Temple and Lehmann bounds for a sum of two powers in the s wave

In the continuum in three dimensions, H = −∇² + V(r) (ħ = 1, mass ½), with V(r) = r − 0.2/√r. Bound the lowest level E with ℓ = 0, using N-term polynomials in r times r e^(−0.9r) or in r² times r e^(−0.25r²) as reduced radial functions. Errors are relative to the kinetic energy.

Bounds are rounded outwards (lower ones down, upper ones up), and Temple's parameter ρ is rounded down. Errors and the gap come from the printed numbers.

Temple's bound, E ≥ ⟨H⟩ − σ²/(ρ − ⟨H⟩) with σ² = ⟨H²⟩ − ⟨H⟩², follows from (H − E)(H − ρ) ≥ 0. It needs a ρ above ⟨H⟩ and no higher than the rest of this sector's spectrum. Interval arithmetic shows V ≥ 5.9113 − 0.00536544/sinh²(0.27r) − 5.51226789 sech²(0.27r). That Pöschl–Teller potential, a constant plus α²s(s − 1)/sinh²(αr) − α²b(b + 1) sech²(αr) with α = 0.27, s = 0.92 and b = 8.21, adds −α²(b − s − 2n)² to that constant for n nodes. It therefore has its second level at 5.9113 − (0.27·5.29)² ≈ 3.871, so take ρ = 3.87. For reference, node counting gives 2.1617654 < E < 2.1617655, with a kinetic energy near 0.809. The tables give the N-term Ritz upper bound, that state's variance and Temple bound, and Lehmann's lower bound. Brackets give errors from the middle of the node count's interval.

For u = r e^(−0.9r), Hu/u = 1.8/r − 0.2/√r − 0.81 + r. ⟨1/r⟩ = 0.9, ⟨1/√r⟩ = 9√5 √π/40 ≈ 0.891749 and ⟨r⟩ = 5/3 ≈ 1.66667, so ⟨H⟩ ≈ 2.29832. The square is 3.24/r² − 0.72/r^(3/2) − 2.876/r + 0.324/√r + 4.2561 − 0.4√r − 1.62r + r², so ⟨H²⟩ ≈ 5.2488 − 0.7705 − 2.5884 + 0.2889 + 4.2561 − 0.4954 − 2.7000 + 3.7037 ≈ 6.943 and σ² ≈ 1.661. Temple subtracts 1.661/1.572 ≈ 1.057.
With u normalized and ru added, the matrices of 1, H and H² are S ≈ [[1, 1.66667], [1.66667, 3.7037]], H ≈ [[2.29832, 3.906], [3.906, 10.8064]] and G ≈ [[6.94324, 8.40849], [8.40849, 37.4255]]. From the unrounded entries, Ritz's equation is λ² − 6.80261λ + 10.3461 ≈ 0. Lehmann's bound, the best Temple bound in the span, is the root below ρ of det(G − ρH − λ(H − ρS)), here λ² − 21.8991λ + 39.2105 ≈ 0.
N | Ritz | its σ² | its Temple bound | Lehmann
1 | 2.299 (17%) | 1.661 | 1.241 (114%) | 1.241 (114%)
2 | 2.296 (17%) | 1.94 | 1.06 (136%) | 1.967 (24%)
3 | 2.203 (5.1%) | 0.312 | 2.015 (18%) | 2.142 (2.4%)
4 | 2.1664 (0.57%) | 0.0648 | 2.128 (4.2%) | 2.1522 (1.2%)
6 | 2.1637 (0.24%) | 0.0601 | 2.128 (4.2%) | 2.1589 (0.35%)
8 | 2.161828 (0.0077%) | 0.00171 | 2.16082 (0.12%) | 2.16142 (0.043%)
At N = 8 (70 ms), the Ritz state's innermost 1% of probability carries 61% of σ², and its outermost 1% carries 27%. The node count's ρ = 3.94 would take Lehmann's bound to 2.16158 (0.023%).

For u = r e^(−0.25r²), Hu/u = −0.2/√r + 1.5 + r − 0.25r². ⟨1/√r⟩ ≈ 0.860040, ⟨r⟩ = 2√2/√π ≈ 1.59577 and ⟨r²⟩ = 3, so ⟨H⟩ ≈ 2.17376. The square is 0.04/r − 0.6/√r + 2.25 − 0.4√r + 3r + 0.1r^(3/2) + 0.25r² − 0.5r³ + 0.0625r⁴, so ⟨H²⟩ ≈ 0.031915 − 0.516024 + 2.250000 − 0.493307 + 4.787307 + 0.215010 + 0.750000 − 3.191538 + 0.937500 ≈ 4.770863 and σ² ≈ 0.04563. Temple subtracts 0.04563/1.696 ≈ 0.02690.
Adding r²u gives S ≈ [[1, 3], [3, 15]], H ≈ [[2.17376, 6.70306], [6.70306, 44.6134]] and G ≈ [[4.77086, 15.4408], [15.4408, 146.024]]. From the unrounded entries, Ritz's equation is λ² − 6.166908λ + 8.674640 ≈ 0. Lehmann's is λ² − 6.953508λ + 10.32013 ≈ 0.
N | Ritz | its σ² | its Temple bound | Lehmann
1 | 2.1738 (1.5%) | 0.0456 | 2.146 (1.9%) | 2.146 (1.9%)
2 | 2.1708 (1.1%) | 0.0400 | 2.147 (1.8%) | 2.147 (1.8%)
3 | 2.1635 (0.21%) | 0.0136 | 2.1555 (0.77%) | 2.1571 (0.58%)
4 | 2.16262 (0.11%) | 0.00855 | 2.1576 (0.51%) | 2.1578 (0.49%)
6 | 2.16199 (0.028%) | 0.00354 | 2.1599 (0.23%) | 2.1599 (0.23%)
8 | 2.161852 (0.011%) | 0.00195 | 2.1607 (0.13%) | 2.1607 (0.13%)
At N = 8 (0.2 s), the Ritz state's innermost 1% of probability carries 50% of σ², and its outermost 1% carries 6%.

With ρ = 3.87, the tables give at best 2.16142 ≤ E ≤ 2.161828, a gap of 0.050%.